Li₂He⁷⁺ as an isosceles triangle with an apex of 90°: a lower bound from the local energy, built term by term

An electron moves around these fixed nuclei, with positions (x, y, z) in bohr:
  1: charge 2 at (−0.86, 0, 0)
  2: charge 3 at (0.13, 0.99, 0)
  3: charge 3 at (0.13, −0.99, 0)
E is the ground-state energy. In atomic units, without the constant repulsion between the nuclei, H = −∇²/2 + V, where V is the sum over the nuclei of −(charge)/(distance from the nucleus). Write Δ for ∇².
A variational calculation with many Gaussians gives E ≈ −7.726 (computed). The task is to prove a lower bound without a basis set.

Terms that are alike share a coefficient, and are written as sums:
  Σ is over all the nuclei
  Σ_A is over nucleus 1
  Σ_B is over nuclei 2 and 3
  Σ_K is over the pairs (1, 2) and (1, 3), 1.4 apart
  Σ_L is over the pair (2, 3), 2.0 apart
Inside a sum, a is the electron's distance from the first nucleus and b from the second. So |∇a| = 1 and Δa = 2/a, and c = ∇a·∇b is the cosine of the angle between the directions to the two nuclei. Also r² = x² + y² + z².

The local energy of φ = exp(−S) is
  W = Hφ/φ = V + ΔS/2 − |∇S|²/2.
For any state ψ, integration by parts gives ⟨ψ|H − W|ψ⟩ = ∫|∇ψ − ψ∇φ/φ|²/2 ≥ 0, so E ≥ inf W (Barta's inequality). Here S must be finite inside the region. It may have cusps, but no kink across a surface, which would add a delta function to W. W is concave in the coefficients of S, so optimizing them is a convex problem with one constraint for each configuration, and only a few constraints are active. Adding a multiple of f to S changes W at the rate Δf/2 − ∇S·∇f. It can raise the best bound by at most its coefficient times the sum of these rates, weighted by the active constraints' Lagrange multipliers. Limits are for ε → 0⁺. Where W diverges, the constraint is that its leading coefficient is not negative, and the rates are those of that coefficient. The rates use the printed coefficients. Multipliers and optimized values are only computed. The multipliers add up to 1, apart from those where W diverges, and negligible ones are left out. “Proved” means that W ≥ the bound was verified for all configurations by interval arithmetic on boxes, with 1/r as a coordinate far away, and with each pole bounded through its coefficient. Proved bounds are rounded down, and the gaps and their percentages come from the bounds and E as printed.

Start with S = α Σ_A(a) + β Σ_B(a), a product of orbitals on all the nuclei. W's poles at the nuclei must not be negative, so α ≥ 2 and β ≥ 3. But far away all the ∇a are parallel, so |∇S|² tends to at least 64, and the best bound is only −32. S needs each cusp only near its own nucleus.

Each new term comes from a scan of simple ones, with additive constants sized from the variational calculation. Every candidate in turn is added, with all the coefficients roughly optimized, and one is picked by how close its bound comes to the computed E, with a penalty for a long formula. The other candidates shown are sampled afterwards, favouring those that gain, but leaving out any that beat it or nearly tie. Pairs of the candidates shown are tried too, though some may be skipped. A pair is kept only if it looks clearly better than those tried that include the term picked and have no tiny coefficient. The search also tries dropping a term that it added earlier. These tries are reported only when they are adopted.

Round 1. About 180 candidates are tried for a term γf, including these:
  f = x²y²/(0.5 + r²)³, Δf = 2x²/(0.5 + r²)³ + 2y²/(0.5 + r²)³ − 66x²y²/(0.5 + r²)⁴ + 48r²x²y²/(0.5 + r²)⁵.
  f = Σ_L(1/(0.2 + ab)), Δf = Σ_L(−2a/(b(0.2 + ab)²) − 2b/(a(0.2 + ab)²) − 2c/(0.2 + ab)² + 2a²/(0.2 + ab)³ + 2b²/(0.2 + ab)³ + 4abc/(0.2 + ab)³).
  f = 1/Σ(1/(2 + a)), for which, with m for the sum, ∇m = Σ((−1/(2 + a)²)∇a), Δm = Σ(2/(2 + a)³ − 2/(a(2 + a)²)) and Δf = 2|∇m|²/m³ − Δm/m².
  f = Σ_L(1/(0.5 + ab)), Δf = Σ_L(−2a/(b(0.5 + ab)²) − 2b/(a(0.5 + ab)²) − 2c/(0.5 + ab)² + 2a²/(0.5 + ab)³ + 2b²/(0.5 + ab)³ + 4abc/(0.5 + ab)³).
  f = ln(Σ(1/(2 + a))), for which, with m for the sum, ∇m = Σ((−1/(2 + a)²)∇a), Δm = Σ(2/(2 + a)³ − 2/(a(2 + a)²)) and Δf = Δm/m − |∇m|²/m².
  f = ln(0.5 Σ_A(exp(−1.5a)) + Σ_B(exp(−1.5a))).
With all the coefficients optimized again:
  f | best γ | bound
  x²y²/(0.5 + r²)³ | no gain (meaning under about 1% of what is left to gain)
  Σ_L(1/(0.2 + ab)) | −0.099 | −28.92
  1/Σ(1/(2 + a)) | 20 | −8.72
  Σ_L(1/(0.5 + ab)) | −1.0 | −22.23
  ln(Σ(1/(2 + a))) | −20 | −9.38
  ln(0.5 Σ_A(exp(−1.5a)) + Σ_B(exp(−1.5a))) | −2.3 | −8.01
Keep ln(0.5 Σ_A(exp(−1.5a)) + Σ_B(exp(−1.5a))), so that S = α Σ_A(a) + β Σ_B(a) + γ ln(0.5 Σ_A(exp(−1.5a)) + Σ_B(exp(−1.5a))).
With γ = −2.3, β = −0.02 and α = −0.02, E ≥ −8.02 is proved, which leaves a gap of 0.29 to the computed E.
At the optimum, the active constraint is:
  (1) (0.093, 0.971, 0.312), 0.31 from nucleus 2: multiplier 1

Round 2. About 180 candidates are tried for a term δf, including these:
  f = Σ_B(√(0.5 + a²)), Δf = Σ_B(3/√(0.5 + a²) − a²/((0.5 + a²)√(0.5 + a²))).
  f = Σ_B(ln(2 + a)), Δf = Σ_B(2/(a(2 + a)) − 1/(2 + a)²).
  f = ln(Σ(1/(2 + a))).
  f = ln(Σ(exp(−4a))), for which, with m for the sum, ∇m = Σ((−4 exp(−4a))∇a), Δm = Σ((16 − 8/a) exp(−4a)) and Δf = Δm/m − |∇m|²/m².
  f = Σ_A(ln(2 + a)), Δf = Σ_A(2/(a(2 + a)) − 1/(2 + a)²).
With all the coefficients optimized again:
  f | rate at (1) | best δ | bound
  Σ_B(√(0.5 + a²)) | 0.48 | 0.19 | −7.943
  Σ_B(ln(2 + a)) | −0.075 | −0.88 | −7.945
  ln(Σ(1/(2 + a))) | 0.062 | 1.7 | −7.911
  ln(Σ(exp(−4a))) | −0.69 | −0.11 | −7.938
  Σ_A(ln(2 + a)) | −0.042 | −1.4 | −7.956
Keep ln(Σ(1/(2 + a))), so that S = α Σ_A(a) + β Σ_B(a) + γ ln(0.5 Σ_A(exp(−1.5a)) + Σ_B(exp(−1.5a))) + δ ln(Σ(1/(2 + a))).
With δ = 1.7, γ = −2.47, β = 0.08 and α = 0.1, E ≥ −7.915 is proved, which leaves a gap of 0.19.
At the optimum, the active constraints are:
  (1) (0.06, 0.94, 0.38), 0.39 from nucleus 2: multiplier 0.98
  (2) (0.3/ε, 0.9/ε, 0), far away: multiplier 0.02
  (3) (0.13 + ε, 0.99, 0), on nucleus 2: εW → β − 1.35γ − 0.239δ − 3 (to three digits), multiplier 0.6

Round 3. About 170 candidates are tried for a term ηf, including these:
  f = Σ_L((a − b)²), Δf = Σ_L(12 − 4a/b − 4b/a − 4c).
  f = Σ_K(1/(a² + b²)), Δf = Σ_K(−12/(a² + b²)² + 8a²/(a² + b²)³ + 8b²/(a² + b²)³ + 16abc/(a² + b²)³).
  f = ln(5 Σ_A(exp(−2.5a)) + Σ_B(exp(−2.5a))).
  f = ln(Σ(1/(0.1 + a²))), for which, with m for the sum, ∇m = Σ((−2a/(0.1 + a²)²)∇a), Δm = Σ(8a²/(0.1 + a²)³ − 6/(0.1 + a²)²) and Δf = Δm/m − |∇m|²/m².
With all the coefficients optimized again:
  f | rates at (1), (2), (3) | weighted sum | best η | bound
  Σ_L((a − b)²) | 2.35, 0, −3.96 | −0.073 | no gain
  Σ_K(1/(a² + b²)) | 0.68, 0, 0 | 0.67 | 0.045 | −7.887
  ln(5 Σ_A(exp(−2.5a)) + Σ_B(exp(−2.5a))) | 1.74, 9.91, −2.16 | 0.61 | 0.097 | −7.854
  ln(Σ(1/(0.1 + a²))) | 2.3, 0, 0 | 2.3 | 0.0028 | −7.907
Keep ln(5 Σ_A(exp(−2.5a)) + Σ_B(exp(−2.5a))), so that S = α Σ_A(a) + β Σ_B(a) + γ ln(0.5 Σ_A(exp(−1.5a)) + Σ_B(exp(−1.5a))) + δ ln(Σ(1/(2 + a))) + η ln(5 Σ_A(exp(−2.5a)) + Σ_B(exp(−2.5a))).
With η = 0.097, δ = 1.7, γ = −2.64, β = 0.06 and α = 0.12, E ≥ −7.858 is proved, which leaves a gap of 0.13.

So far, S = 0.12 Σ_A(a) + 0.06 Σ_B(a) − 2.64 ln(0.5 Σ_A(exp(−1.5a)) + Σ_B(exp(−1.5a))) + 1.7 ln(Σ(1/(2 + a))) + 0.097 ln(5 Σ_A(exp(−2.5a)) + Σ_B(exp(−2.5a)))
gives E ≥ −7.858. The gap is 1.7% of the binding energy, −E.

The search went further. Those steps are left out, as each gained little or was not proved, but they did lead to a better bound. The best one proved is E ≥ −7.829, which leaves a gap of 0.10, and comes from
  S = 0.103 Σ_A(a) + 0.094 Σ_B(a) − 2.6 ln(0.5 Σ_A(exp(−1.5a)) + Σ_B(exp(−1.5a))) + 1.6 ln(Σ(1/(2 + a))) + 0.1 ln(5 Σ_A(exp(−2.5a)) + Σ_B(exp(−2.5a))) + 0.026 Σ_K(1/(a² + b²)) + 0.03x/(0.5 + r²).